Contact forces on a line: energy bounds for ABCD with masses 4 : 2 : 3 : 6

Particles on a continuous line, at zero total momentum, have H = Σpᵢ²/2mᵢ − Σgᵢⱼ δ(xᵢ − xⱼ), with ħ = 1, masses m_A = 4, m_B = 2, m_C = 3 and m_D = 6, and couplings g_AB = 1, g_AC = 2, g_AD = 2, g_BC = 3, g_BD = 2 and g_CD = 1. Bound the bottom E of the spectrum of ABCD, and test its stability.

Bounds given as decimals are rounded outwards (lower ones down, upper ones up), and decimal values of ε down. Percentages come from the printed numbers.

Pairs. If the kinetic energy is shared out as Σaᵢⱼpᵢⱼ², with pᵢⱼ conjugate to xᵢ − xⱼ, each attractive pair contributes at least −g²/4a. With μ the reduced mass, the naive a = 1/(6μ) drops the pairs' overall motion, and Hall and Post's a = (mᵢ + mⱼ)/(2μΣm) does not. Their optimized version also mixes spectators' momenta into each pᵢⱼ (particles are numbered alphabetically). Percentages are gaps to the best upper bound, relative to its size.
The attractive pairs AB, AC, AD, BC, BD and CD get a = (1/8, 7/72, 5/72, 5/36, 1/9, 1/12) and E ≥ −2 − 72/7 − 72/5 − 81/5 − 9 − 3 = −1921/35 (94%), or a = (3/20, 49/360, 5/36, 5/36, 8/45, 3/20) and E ≥ −5/3 − 360/49 − 36/5 − 81/5 − 45/8 − 5/3 ≥ −39.71 (41%). With p₁₂ = (p₁ − p₂)/2 + (5/68)p₃ + (9/68)p₄, p₁₃ = (p₁ − p₃)/2 − (1/27)p₂ + (5/54)p₄, p₁₄ = (p₁ − p₄)/2 − (2/21)p₂ − (1/42)p₃, p₂₃ = (p₂ − p₃)/2 − (7/64)p₁ − (1/16)p₄, p₂₄ = (p₂ − p₄)/2 − (13/60)p₁ − (1/10)p₃ and p₃₄ = (p₃ − p₄)/2 − (3/26)p₁ − (1/26)p₂, the shares can be a = (0.091766, 0.16157, 0.14277, 0.26647, 0.16862, 0.082584), rounded down, and E ≥ −33.32 (18%).

Orderings. Cut space into the orderings of the particles, and split each contact's g into shares y and y′ for the two orderings that meet there. In one ordering, give the particles numbers u that step up by y from left to right. Completing the squares |∂ᵢΨ + 2mᵢuᵢΨ|², with Σmu shifted to 0, absorbs those shares and leaves the energy ε = −2[Σmu² − (Σmu)²/Σm], so E ≥ min ε. One choice is y = g/2. Another is Barta's, 2mᵢuᵢ = −∂ᵢ ln ψ for ψ = exp(−Σκᵢⱼ|xᵢ − xⱼ|) with κ = μg, and then ε is ψ's local energy. Mirror images are counted together.
Here κ = 4/3 (AB), 24/7 (AC), 24/5 (AD), 18/5 (BC), 3 (BD) and 2 (CD).
ordering | ε for y = g/2 | 2mu from ψ | its ε
ABCD | −532/15 | −1004/105, −79/15, 176/35, 49/5 | −30.59
ABDC | −268/15 | −1004/105, −79/15, 29/5, 316/35 | −34.76
ACBD | −988/15 | −1004/105, −76/35, 29/15, 49/5 | −21.16
ACDB | −292/15 | −1004/105, −76/35, 19/5, 119/15 | −29.16
ADBC | −682/15 | −1004/105, −1/5, 11/15, 316/35 | −25.16
ADCB | −126/5 | −1004/105, −1/5, 64/35, 119/15 | −27.73
BACD | −268/15 | −119/15, −724/105, 176/35, 49/5 | −33.90
BADC | −217/15 | −119/15, −724/105, 29/5, 316/35 | −571/15
BCAD | −637/15 | −119/15, −64/35, −4/105, 49/5 | −24.30
BDAC | −412/15 | −119/15, −19/5, 284/105, 316/35 | −31.44
CABD | −412/15 | −316/35, −284/105, 29/15, 49/5 | −23.44
CBAD | −553/15 | −316/35, −11/15, −4/105, 49/5 | −21.73
Halving is limited by ACBD, where u = (0, 1, 5/2, 7/2) and E ≥ −2[89 − 29²/15] = −988/15 (133%). Barta's choice is limited by BADC, and gives E ≥ −571/15 (35%).

Best shares. Maximizing min ε, with y + y′ ≥ g at each contact, is a convex problem, whose solution is rounded here. The last column compares its multipliers with the orderings' probabilities in the best one-term trial state, each rounded so that they add up to 1.
ordering | y | ε | probability
ABCD | −0.005, 1.912, 0.113 | −28.40 | 0.059 / 0.059
ABDC | 0.061, 1.536, 0.887 | −28.40 | 0.073 / 0.065
ACBD | 0.774, 1.088, 0.437 | −28.41 | 0.061 / 0.069
ACDB | 0.954, 0.614, 1.563 | −28.39 | 0.094 / 0.090
ADBC | 1.068, 0.464, 1.312 | −28.39 | 0.088 / 0.091
ADCB | 1.139, 0.386, 1.688 | −28.41 | 0.107 / 0.108
BACD | 1.005, 1.445, 0.158 | −28.39 | 0.078 / 0.074
BADC | 0.939, 1.202, 0.842 | −28.41 | 0.098 / 0.082
BCAD | 1.551, 0.555, 0.861 | −28.42 | 0.094 / 0.104
BDAC | 1.382, 0.798, 1.046 | −28.40 | 0.107 / 0.096
CABD | 1.226, 0.732, 0.618 | −28.42 | 0.066 / 0.074
CBAD | 1.449, 0.268, 0.932 | −28.40 | 0.075 / 0.088
So E ≥ −28.42, and with six decimals in y, E ≥ −28.40 (0.50%, 0.1 s).

Upper bounds. The state exp(−Σ c × gap between neighbours) is continuous if each rate c depends only on the two groups that the gap separates, and an ordering then has weight Π1/c, as does its mirror image.
Barta's ψ has c = 1004/105 (A|BCD), 119/15 (B|ACD), 316/35 (C|ABD), 49/5 (D|ABC), 519/35 (AB|CD), 176/15 (AC|BD) and 205/21 (AD|BC), and the weighted mean of its unrounded ε gives E ≤ −28.04. Rates (9.7, 7.7, 9.1, 10, 14, 12, 10) give −28.15, and a sum of six such terms gives −28.26 (4.8 s).

Result. The same method bounds the fragments, whose energies are the break-up thresholds. For the whole cluster, −28.40 ≤ E ≤ −28.26. The thresholds obey E(BCD) ≥ −12.28, E(ABC) ≥ −11.79, E(ACD) ≥ −11.76 and E(ABD) ≥ −10.41, and the rest are no lower than the last, so ABCD is stable by at least 15.